Three polarized electrons on a sphere around a monopole

Three polarized electrons move on a continuous sphere of radius R = 2 bohr, pierced evenly by six flux quanta (all Landau levels, no Zeeman term). In units of R and ħ²/mR², and with kinetic momenta π, H = Σ½πᵢ² + ΣV over three pairs, with V = 2/r along the chord r. E is the lowest level with L = 6.

Bounds are rounded outwards (lower ones down, upper ones up). Gaps come from the printed numbers.

Shells l = 3, 4, 5, 6, … have energies 1.5, 5.5, 10.5, 16.5, … This symmetry first occurs in the configuration (3)³, and has 1, 2, 3, 3, 1, 7, 3, … multiplets at kinetic energies 4.5, 8.5, 12.5, 13.5, 16.5, 17.5, 19.5, … So r ≤ 2 gives E ≥ 4.5 + 3 × 1 = 7.5.

In Legendre polynomials 1/r = ΣPₖ and r = 4/3 − (4/5)P₁ − (4/21)P₂ − (4/45)P₃ − (4/77)P₄ − … By exchange symmetry and angular momentum J, that state and the first of some other symmetries have these numbers of pairs.
pair | J | ⟨1/r⟩ = ⟨P₀⟩ + ⟨P₁⟩ + … | ⟨r⟩ | L = 6 | L = 4 | L = 3 | L = 2
(3)², antisymmetric | 1 | 1 − 11/16 + 5/16 − 1/12 + 1/132 + … = 315/572 | 119/65 | 0 | 11/14 | 3/14 | 9/7
(3)², antisymmetric | 3 | 1 − 3/8 − 5/72 + 1/12 − 1/132 + … = 1615/2574 | 1.6397 | 2/3 | 2/3 | 2 | 2/3
(3)², antisymmetric | 5 | 1 + 3/16 − 25/144 − 1/12 − 17/1452 + … ≈ 0.91833 | 1.2244 | 7/3 | 65/42 | 11/14 | 22/21
For L = 6, first order is 4.5 + 2 × (0.4183 + 2.1428), so E ≤ 9.623. Bazley's V ≥ Π(ΠV⁻¹Π)⁻¹Π, with Π projecting on this configuration, puts 1/⟨r⟩ for ⟨1/r⟩, giving 4.5 + 2 × (0.4066 + 1.9057) ≈ 9.125, but the untouched levels start at 8.5, so only that much is proved.

Projecting V + c on all products under a kinetic cut leaves the others above cut − 3c. For example 1/(V + 15.6) ≈ 0.0574 − 0.00519P₁ − 0.00425P₂ − 0.00358P₃ − … Against Rayleigh–Ritz there, relative to the Coulomb shift 4.91:
cut | multiplets | c | lower | upper | gap | time
12.5 | 3 | 1 | 9.331 | 9.450 | 2.4% | 10 ms
16.5 | 9 | 2.3 | 9.384 | 9.427 | 0.88% | 30 ms
21.5 | 20 | 4 | 9.398 | 9.419 | 0.43% | 40 ms
28.5 | 46 | 6.3 | 9.405 | 9.416 | 0.22% | 90 ms
39.5 | 103 | 10 | 9.4091 | 9.4136 | 0.092% | 0.23 s
56.5 | 215 | 15.6 | 9.4107 | 9.4130 | 0.047% | 1.5 s
At the last cut c = 0 would give 9.4059. Altogether 9.4107 ≤ E ≤ 9.4130. In the trial state's main configurations, the projected (and trial) state has weight 0.961 (0.960) in (3)³, 0.036 (0.036) in (3)²(4) and 0.002 (0.002) in (3)(4)², and its pairs average P₁ ≈ −0.031 (−0.031), P₂ ≈ −0.160 (−0.160) and P₃ ≈ −0.026 (−0.026).

The same method encloses those other symmetries' lowest levels.
symmetry | first in | first order | lowest level | against E
L = 4 | (3)³ | 4.5 + 2 × (0.4327 + 0.4183 + 1.4212) ≈ 9.044 | [8.9343, 8.9369] | 0.4738 to 0.4787 below
L = 3 | (3)³ | 4.5 + 2 × (0.1180 + 1.2549 + 0.7215) ≈ 8.689 | [8.6162, 8.6178] | 0.7929 to 0.7968 below
L = 2 | (3)³ | 4.5 + 2 × (0.7080 + 0.4183 + 0.9621) ≈ 8.677 | [8.6027, 8.6049] | 0.8058 to 0.8103 below